Closed-form bounds for a 16-site piece of the square lattice in the Hubbard model

The sites, with one orbital each, lie on a square grid:

 1   2   3   4   5   6   7
 8   9  10  11  12  13  14
    15  16

The 22 nearest-neighbour bonds are 1–2–…–7, 8–9–…–14, 15–16, 1–8, 2–9, 3–10, 4–11, 5–12, 6–13, 7–14, 9–15 and 10–16. The Hamiltonian is H = −t Σ hᵢⱼ + U Σ nᵢ↑nᵢ↓, where hᵢⱼ = Σσ (c†ᵢσ cⱼσ + h.c.) hops along a bond. Here t = 1 and U = 3, so energies are in units of t.

We bracket E₀, the lowest energy of this finite lattice model with 16 electrons, from the bond graph and its spectrum. Working figures are rounded, while bounds come from interval arithmetic.

Bounds are rounded outwards (lower ones down, upper ones up), and working figures to the nearest. Gaps and percentages come from the printed bounds, and a percentage after “at least” is rounded down.

The graph is bipartite, with the eight sites 1, 3, 5, 7, 9, 11, 13 and 16 on one sublattice and eight on the other, so by Lieb's theorem the ground state has spin 0. Its adjacency matrix A has two zero eigenvalues, and the others are ±x, where y = x² solves y⁷ − 22y⁶ + 175y⁵ − 629y⁴ + 1067y³ − 810y² + 234y − 15 = 0. So x = 2.9680, 2.5225, 1.8023, 1.4301, 0.9895, 0.6841 and 0.2965. Dropping the repulsion gives E₀ ≥ −2Σx ≥ −21.386.

At half filling the repulsion equals 1.5Σ(nᵢ − 1)². Shared equally among each site's bonds, it leaves 22 dimers, whose lowest states are singlets at w/2 − √(w²/4 + 4), with w the mean of 3/degree over the two ends.

degrees | bonds | w | energy ≥
2 and 2 | 3 | 3/2 | −1.3861
2 and 3 | 3 | 5/4 | −1.4704
2 and 4 | 3 | 9/8 | −1.5151
3 and 3 | 9 | 1 | −1.5616
3 and 4 | 3 | 7/8 | −1.6098
4 and 4 | 1 | 3/4 | −1.6599

These add up to −33.6585, worse than dropping the repulsion. Give each site all of its repulsion and half of each hop. Its d neighbours act as one orbital with hopping √d/2, so that star's lowest energy is 0.75 − √(0.5625 + d). With six of degree 2, eight of degree 3 and two of degree 4, E₀ ≥ −6×0.8508 − 8×1.1375 − 2×1.3861 = −16.9770.

Langer and Mattis's bound splits H − 12 by spin, into two copies of Tσ + 0.75Σsᵢ(nᵢσ − ½), where Tσ is one spin's hopping and sᵢ = 2nᵢ,−σ − 1 = ±1 is conserved. With s the diagonal matrix of those signs, each is at least −½tr√(A² + 0.5625 − 0.75(As + sA)). Changing sign on one sublattice reverses only the last term, so by concavity it can be dropped:
E₀ ≥ 12 − tr√(A² + 0.5625) ≈ 12 − 2(3.0613 + 2.6316 + 1.9521 + 1.6148 + 1.2416 + 1.0151 + 0.8065) − 2×0.75 = −14.1460, and the certified bound is E₀ ≥ −14.147.

For upper bounds, let the two spins fill the negative levels of −A with opposite staggered potentials ±Δ. At Δ = 1, with ω = √(x² + Δ²), each eigenvalue ±x contributes −x²/ω to the hopping energy and Δ/ω to the total staggered moment.

x | eigenvalues | ω | x²/ω | Δ/ω
2.9680 | 2 | 3.132 | 2.813 | 0.319
2.5225 | 2 | 2.713 | 2.345 | 0.369
1.8023 | 2 | 2.061 | 1.576 | 0.485
1.4301 | 2 | 1.745 | 1.172 | 0.573
0.9895 | 2 | 1.407 | 0.696 | 0.711
0.6841 | 2 | 1.212 | 0.386 | 0.825
0.2965 | 2 | 1.043 | 0.084 | 0.959
0.0000 | 2 | 1.000 | 0.000 | 1.000

The hopping energy is −18.144, and the moment per site is m = 0.6551. Each site's double occupancy is (1 − mᵢ²)/4, and uneven moments only lower the total, so this spin-density wave's repulsion is at most 12(1 − m²) ≈ 6.850, and E₀ ≤ −11.294. A self-consistent unrestricted determinant reaches −11.316, with |n↑ − n↓| = 0.71 (1, 8, 16), 0.70 (7, 14, 15), 0.64 (6, 13), 0.63 (11), 0.62 (2, 4), 0.60 (5, 12), 0.59 (3, 9) and 0.57 (10) on the sites in brackets.

A product of singlets puts the two-electron ground state on 1–8, 2–3, 4–11, 5–12, 6–13, 7–14, 9–15 and 10–16 (1.5 − √6.25 = −1.0000 each). The other 14 bonds average to zero, so E₀ ≤ −8.000.

With the unrestricted determinant, −14.147 ≤ E₀ ≤ −11.316, a gap of 25% of that state's binding energy from separate sites. A matrix-product state of bond dimension 200 reaches −12.450, so at least 40% of that gap is on the upper side. The ground state is also a trial state at any other U′, with energy E₀ + (U′ − 3)D, where D = Σ⟨nᵢ↑nᵢ↓⟩. Langer and Mattis's bound is −19.756 at U′ = 0.5 and −9.004 at U′ = 7.5, so (−9.004 + 12.450)/4.5 ≤ D ≤ (−12.450 + 19.756)/2.5. The mean double occupancy D/16 therefore lies between 0.047 and 0.183.